Boundary terms in a cluster bound for the site-dependent Hubbard model on a chain with hexagons and four sites per cell at n = 1/2

Spin-½ electrons move on an infinite one-dimensional lattice with sites A, B, C and D in each cell. Each cell's bonds, with the far end's cell offset in brackets, are of three types:
  α: A–D, B–C
  β: C–D, A–B(1)
  γ: B–C(1), D–A(1)
Each site has three bonds.

  H = −Σ_bonds t T_ij + Σ_sites U d_i,

with T_ij = Σ_σ (c†_iσ c_jσ + h.c.), n_i = n_i↑ + n_i↓ and d_i = n_i↑ n_i↓. Here t = 1; U = 0 on A and C; U = 8 on B and D. There are n = 1/2 electrons per site, or 2 per cell, and e is the ground-state energy per site.

Take the cluster A0 B0 C0 D0 C1, with sites numbered 1 to 5 in that order. Sites are named by position, so B1 is site B of cell 1. Which equalities between the means of equivalent operators raise its lower bound on e most, once the weights of H's own terms are optimized?

Bounds are rounded outwards (lower ones down, upper ones up). Gaps and percentages come from the printed numbers.

Averaging a ground state over the lattice's symmetries keeps its energy and gives equivalent terms equal means. The equivalent sites are A ~ C and B ~ D. So if a cluster operator h has the same total coefficient, for each type of term, as one cell of H − μ Σ n_i, then 4e − 2μ = ⟨h⟩, which is at least the lowest level λ of h over all sectors of particle number and Sᶻ. Each bound has its own best μ, and a cluster's means refer to a mixture of the lowest states of h with the right density. The cluster has the bonds α 14 23, β 34, γ 25. Equal weights give
  h = −(T_14 + T_23) − 2(T_25 + T_34) + 8(d_2 + d_4) − μ[(2/3)(n_1 + n_3 + n_5) + (n_2 + n_4)],
and e ≥ −1.3868 at μ ≈ −1.63. The largest sector has 100 states. Some of the means that should agree are (uncertified)
  T_14 0.499, T_23 0.885;
  n_1 0.153, n_3 0.866, n_5 0.613.
The optimized weights, at μ = −1.7, round to
  h = −0.76 T_14 − 1.24 T_23 − 2 T_34 − 2 T_25 + 8.62 d_2 + 7.38 d_4 + 0.27 n_1 + 1.93 n_3 + 1.2 n_5 + 1.9 n_2 + 1.5 n_4.
With 0, 1, 2, … electrons the lowest levels are about 0.00, −1.11, −1.863, −1.857, −1.78, −0.99, −0.08, 3.90, 8.97, 18.47, 29.60. The proved minimum gives e ≥ [−1.8632 − 1.7 × 2]/4 = −1.3158. A separate certificate, not shown, has less rounded coefficients, and its own minimum over all particle numbers gives −1.3151.

Upper bounds come from trial states. Uncorrelated sites, filled at random so as to minimize just the on-site terms, have energy 0. A Hartree–Fock state in a tripled cell (local spins up to 0.18, hardly any net spin) gives e ≤ −0.9079. Matrix-product states of bond dimension 16, 40 and 100 give e ≤ −0.8933, −0.9277 and −0.9463. A gap is the distance from a lower bound to −0.9463, relative to the energy 0.9463 gained over the uncorrelated sites.

If operators F and G are equivalent in the lattice, a multiple of F − G may be added to h, and the best one forces ⟨F⟩ = ⟨G⟩. We write S_i for the spin at i, P_ij = c†_i↑ c†_i↓ c_j↓ c_j↑ + h.c., X_ij = Σ_σ (c†_iσ c_jσ + h.c.) n_i,−σ, Y_ij = Σ_σ (c†_iσ c_jσ + h.c.)(n_i,−σ − n_j,−σ)², S_ij = ½ c†_i σ c_j + h.c. (σ being the Pauli matrices) and R_kij = c†_k↑ c†_k↓ (c_i↓ c_j↑ + c_j↓ c_i↑) + h.c. For the five types of operator whose means disagree most, among simple ones on up to three orbitals, imposing just the most violated relation gives
  T_13 − T_15, with mean 0.602: e ≥ −1.2636;
  n_2 T_13 − n_4 T_15, with mean 0.316: e ≥ −1.2707;
  Y_13 − Y_15, with mean 0.283: e ≥ −1.2870;
  n_1 T_45 − n_3 T_12, with mean 0.270: e ≥ −1.3006;
  T_45 − T_12, with mean 0.255: e ≥ −1.3048.
Each step below makes such trials and keeps the best, reoptimizing all coefficients. An arrow is a translation, and ~ another symmetry.
step | F | G | their sites | ⟨F⟩, ⟨G⟩ before | both after | lower bound | its rise as a share of the starting gap
1 | T_13 | T_15 | A0 C0 ~ A0 C1 | 0.802, 0.200 | 0.583 | −1.2636 | 14%
2 | T_45 | T_12 | D0 C1 ~ A0 B0 | 0.593, 0.433 | 0.522 | −1.2616 | 0.5%
3 | X_32 | X_14 | C0 B0 ~ A0 D0 | 0.240, 0.181 | 0.227 | −1.2613 | 0.1%
4 | R_123 | R_514 | A0 B0 C0 ~ C1 A0 D0 | 0.081, 0.045 | 0.062 | −1.2606 | 0.2%
5 | S_1·S_45 | S_3·S_12 | A0 D0 C1 ~ C0 A0 B0 | −0.084, −0.100 | −0.092 | −1.2602 | 0.1%
6 | R_312 | R_145 | C0 A0 B0 ~ A0 D0 C1 | 0.141, 0.119 | 0.130 | −1.2598 | 0.1%
7 | S_1·S_2 | S_4·S_5 | A0 B0 ~ D0 C1 | −0.039, −0.049 | −0.045 | −1.2595 | 0.1%
8 | P_13 | P_15 | A0 C0 ~ A0 C1 | 0.049, 0.028 | 0.041 | −1.2589 | 0.2%
9 | X_31 | X_15 | C0 A0 ~ A0 C1 | 0.162, 0.150 | 0.158 | −1.2587 | 0.1%

Optimizing the weights of H's terms imposes 5 relations and gives −1.3151. Whole families add to that:
family | more relations | lower bound | share of that gap closed
+ T_ij | 2 | −1.2616 | 15%
+ n_k T_ij | 3 | −1.2700 | 12%
+ Y_ij | 3 | −1.2811 | 9.2%
+ X_ij | 6 | −1.2897 | 6.9%
+ S_k·S_ij | 3 | −1.3005 | 4.0%
+ d_k T_ij | 3 | −1.3011 | 3.8%
+ R_kij | 3 | −1.3014 | 3.7%
+ P_ij | 3 | −1.3074 | 2.1%
+ S_i·S_j | 3 | −1.3074 | 2.1%
+ n_k S_i·S_j | 3 | −1.3075 | 2.1%
+ n_i n_j | 3 | −1.3133 | 0.5%
+ n_i d_j | 6 | −1.3137 | 0.4%
+ d_i | 2 | −1.3143 | 0.2%
+ the families on up to two orbitals together | 31 | −1.2598 | 15%
+ the families on up to three orbitals together | 50 | −1.2570 | 16%
The first eight families' largest mismatches at the optimized weights are T_13 0.802 against T_15 0.200; n_2 T_13 0.314 against n_4 T_15 −0.002; Y_13 0.380 against Y_15 0.097; X_13 0.224 against X_51 0.089; S_1·S_45 −0.047 against S_3·S_12 −0.129; d_1 T_45 0.017 against d_3 T_12 −0.023; R_312 0.181 against R_145 0.082; P_13 0.074 against P_15 −0.034.
The families n_k n_i n_j, d_i d_j and d_k S_i·S_j, with seven relations in all, gain next to nothing alone and have no row. The last row took 1 s from a warm start, and the nine chosen relations reach 97% of its gain over their starting point.

The gap 0.3107 of the best bound splits among the terms of H by the difference of their uncertified means:
term | coefficient per site | mean in the bound | in the best trial state | part of the gap
d_i on B and D | 4 | 0.0115 | 0.0071 | −0.0176
T_ij on α bonds | −0.5 | 0.7482 | 0.5557 | 0.0963
T_ij on β bonds | −0.5 | 0.9154 | 0.6685 | 0.1235
T_ij on γ bonds | −0.5 | 0.9423 | 0.7255 | 0.1084
These approximate parts add up to 0.3106.

Result: −1.2570 ≤ e ≤ −0.9463, a gap of 33%. The lower bound comes from adding the families on up to three orbitals together, by a separate certificate that is not shown. The best mean-field energy found, −0.9079, is too high by 0.0384 to 0.3491.